What does it cost to align the spins of Lu¹⁷⁺?

Lu¹⁷⁺ (xenon-like lutetium) has 54 electrons and a fixed nucleus, with H = Σᵢ(−½∇ᵢ² − 71/rᵢ) + W (continuum, nonrelativistic, atomic units), where W sums 1/rᵢⱼ over 1431 pairs. Bound the lowest energy E(S) at total spin S = 0, 4, 8, 12, 16, 20, 22, 26 and 27, and compare it with the ground state's, E₀.

Bounds, including those on the percentage cost of full polarization, are rounded outwards (lower ones down, upper ones up). Gaps and percentages come from the printed numbers.

The Hartree–Fock determinant [Kr] 4d¹⁰ 4f⁸ ⁷F gives E₀ ≤ −13750. A multiplet of spin S or more has a component with 27 + S electrons up and 27 − S down, which fill levels separately. Without W, shell n holds n² of each at −2520.5/n²:

S | up, by shell | down, by shell | Σ 1/(2n²) | E(S) ≥
0 | 1 + 4 + 9 + 13 | 1 + 4 + 9 + 13 | 61/16 | −19219
4 | 1 + 4 + 9 + 16 + 1 | 1 + 4 + 9 + 9 | 3041/800 | −19163
8 | 1 + 4 + 9 + 16 + 5 | 1 + 4 + 9 + 5 | 601/160 | −18936
12 | 1 + 4 + 9 + 16 + 9 | 1 + 4 + 9 + 1 | 2969/800 | −18709
16 | 1 + 4 + 9 + 16 + 13 | 1 + 4 + 6 | 539/150 | −18114
20 | 1 + 4 + 9 + 16 + 17 | 1 + 4 + 2 | 1553/450 | −17398
22 | 1 + 4 + 9 + 16 + 19 | 1 + 4 | 169/50 | −17039
26 | 1 + 4 + 9 + 16 + 23 | 1 | 74/25 | −14922
27 | 1 + 4 + 9 + 16 + 24 | 0 | 62/25 | −12502

This already excludes S = 27 for the ground state. Smearing the 54 electrons to Gaussians of width s lowers their repulsion, and their difference from a screening charge (charges q shaped like exp(−r²/a²)) has a positive Coulomb energy. Dropping that square gives Onsager's inequality W ≥ Σᵢu(rᵢ) − D, with u(r) = maxₛ[Σq erf(r/√(a² + s²))/r − 1/(√(2π)s)] and D = ΣΣqq′/√(π(a² + a′²)). That leaves independent electrons, whose lowest levels we add up. In −½∇² − 71/r + u with no condition on the spin, (q, a) = (1.7, 0.021), (6.2, 0.06), (16.6, 0.16), (29.3, 0.44) gives D ≤ 4601.40 and, per electron, the lower bounds 1s² −2187.44, 2s² −373.43, 2p⁶ −359.34, 3s² −97.63, 3p⁶ −90.94, 3d¹⁰ −78.16, 4s² −31.69, 4p⁶ −28.83, 4d¹⁰ −23.54, 4f⁸ −16.54, so E₀ ≥ −9404.36 − 4601.40 ≥ −14006.

Refitting the screening for each S, and taking a determinant of that spin, brackets each excitation energy:

S | determinant | E(S) ≤ | E(S) ≥ | E(S) − E₀
0 | [Kr] 4d¹⁰ 4f⁸ | −13750 | −14006 | 0 to 256
4 | [Kr] 4d¹⁰ 4f⁷ 5s | −13749 | −14004 | 0 to 257
8 | [Kr] 4d⁶ 4f⁷ 5s 5p³ 5d | −13709 | −13958 | 0 to 297
12 | [Ar] 3d¹⁰ 4s² 4p³ 4d⁵ 4f⁷ 5s 5p³ 5d⁵ | −13643 | −13884 | 0 to 363
16 | [Ar] 3d⁷ 4s 4p³ 4d⁵ 4f⁷ 5s 5p³ 5d⁵ 5f⁴ | −13398 | −13623 | 127 to 608
20 | [Ne] 3s² 3p⁴ 3d⁵ 4s 4p³ 4d⁵ 4f⁷ 5s 5p³ 5d⁵ 5f⁷ 6s | −13051 | −13256 | 494 to 955
22 | [Ne] 3s 3p³ 3d⁵ 4s 4p³ 4d⁵ 4f⁷ 5s 5p³ 5d⁵ 5f⁷ 6s 6p² | −12847 | −13040 | 710 to 1159
26 | 1s² 2s 2p³ 3s 3p³ 3d⁵ 4s 4p³ 4d⁵ 4f⁷ 5s 5p³ 5d⁵ 5f⁷ 5g⁴ 6s 6p² | −11275 | −11422 | 2328 to 2731
27 | 1s 2s 2p³ 3s 3p³ 3d⁵ 4s 4p³ 4d⁵ 4f⁷ 5s 5p³ 5d⁵ 5f⁷ 5g⁵ 6s 6p² | −9022 | −9143 | 4607 to 4984

Here are the certificates for four of these rows. For S = 12, (q, a) = (2.4, 0.024), (8.6, 0.078), (21.4, 0.21), (21.2, 0.63) and D ≤ 4301.23 (the unrounded sum of self-energies near 95.7, 378, 870, 285 and cross terms near 285, 274, 91.1, 927, 324, 771). For S = 16, (q, a) = (2.4, 0.024), (8.9, 0.078), (20.9, 0.23), (21.4, 0.7) and D ≤ 3996.67 (the unrounded sum of self-energies near 95.7, 405, 758, 261 and cross terms near 295, 245, 82.7, 864, 305, 685). For S = 22, (q, a) = (2.3, 0.024), (9.1, 0.078), (16.9, 0.25), (25.2, 0.71) and D ≤ 3543.48 (the unrounded sum of self-energies near 87.9, 424, 456, 357 and cross terms near 289, 175, 92.1, 663, 362, 638). For S = 27, (q, a) = (1.9, 0.035), (6.3, 0.1), (16.7, 0.26), (28.9, 0.69) and D ≤ 2923.36 (the unrounded sum of self-energies near 41.1, 158, 428, 483 and cross terms near 127, 136, 89.7, 426, 295, 739). Lower bounds on the filled levels:

subshell | S = 12 | S = 16 | S = 22 | S = 27
1s | 1↑ 1↓ −2195.80 | 1↑ 1↓ −2207.37 | 1↑ 1↓ −2228.35 | 1↑ −2303.93
2s | 1↑ 1↓ −380.75 | 1↑ 1↓ −391.53 | 1↑ 1↓ −409.21 | 1↑ −446.68
2p | 3↑ 3↓ −366.91 | 3↑ 3↓ −377.95 | 3↑ 3↓ −396.24 | 3↑ −439.55
3s | 1↑ 1↓ −104.07 | 1↑ 1↓ −111.05 | 1↑ −122.60 | 1↑ −136.83
3p | 3↑ 3↓ −97.45 | 3↑ 3↓ −104.72 | 3↑ −116.79 | 3↑ −132.63
3d | 5↑ 5↓ −84.74 | 5↑ 2↓ −92.87 | 5↑ −106.22 | 5↑ −124.29
4s | 1↑ 1↓ −36.34 | 1↑ −39.54 | 1↑ −44.53 | 1↑ −49.23
4p | 3↑ −33.47 | 3↑ −36.70 | 3↑ −41.81 | 3↑ −46.91
4d | 5↑ −28.15 | 5↑ −31.48 | 5↑ −36.89 | 5↑ −42.37
4f | 7↑ −21.22 | 7↑ −24.67 | 7↑ −30.68 | 7↑ −35.89
5s | 1↑ −16.19 | 1↑ −17.39 | 1↑ −19.13 | 1↑ −20.39
5p | 3↑ −14.98 | 3↑ −16.14 | 3↑ −17.88 | 3↑ −19.21
5d | 5↑ −12.82 | 5↑ −13.92 | 5↑ −15.63 | 5↑ −16.96
5f | empty | 4↑ −11.19 | 7↑ −12.82 | 7↑ −13.84
5g | empty | empty | 2↑ −9.72 | 7↑ −10.10
6s | empty | empty | 1↑ −10.30 | 1↑ −10.62

So E(12) ≥ −9582.41 − 4301.23 ≥ −13884, E(16) ≥ −9625.91 − 3996.67 ≥ −13623, E(22) ≥ −9496.20 − 3543.48 ≥ −13040 and E(27) ≥ −6219.49 − 2923.36 ≥ −9143. As −13623 > −13750, every ground state of Lu¹⁷⁺ has S ≤ 15. S = 12 is not excluded: its determinant is 107 above the best one, but its gap is 241. Between neighbouring rows the bounds prove E(12) < E(16), E(16) < E(20), E(20) < E(22), E(22) < E(26) and E(26) < E(27).

Each gap, split by evaluating the steps in the determinant, against its exchange energy X (uncertified):

S | gap | smearing loss | dropped square | the rest | X | gap/X
0 | 256 | 112 | 142 | 2 | 269 | 0.95
4 | 255 | 111 | 141 | 3 | 269 | 0.95
8 | 249 | 108 | 139 | 2 | 266 | 0.94
12 | 241 | 104 | 134 | 3 | 265 | 0.91
16 | 225 | 97 | 126 | 2 | 258 | 0.87
20 | 205 | 87 | 116 | 2 | 250 | 0.82
22 | 193 | 81 | 110 | 2 | 248 | 0.78
26 | 147 | 60 | 86 | 1 | 229 | 0.64
27 | 121 | 44 | 75 | 2 | 212 | 0.57

From S = 0 to 27 the antiparallel pairs, which no Fermi hole keeps apart, go from 729 to 0, and the smearing loss from 42% to 21% of X. Full polarization costs between 33.5% and 35.6% of the total binding energy.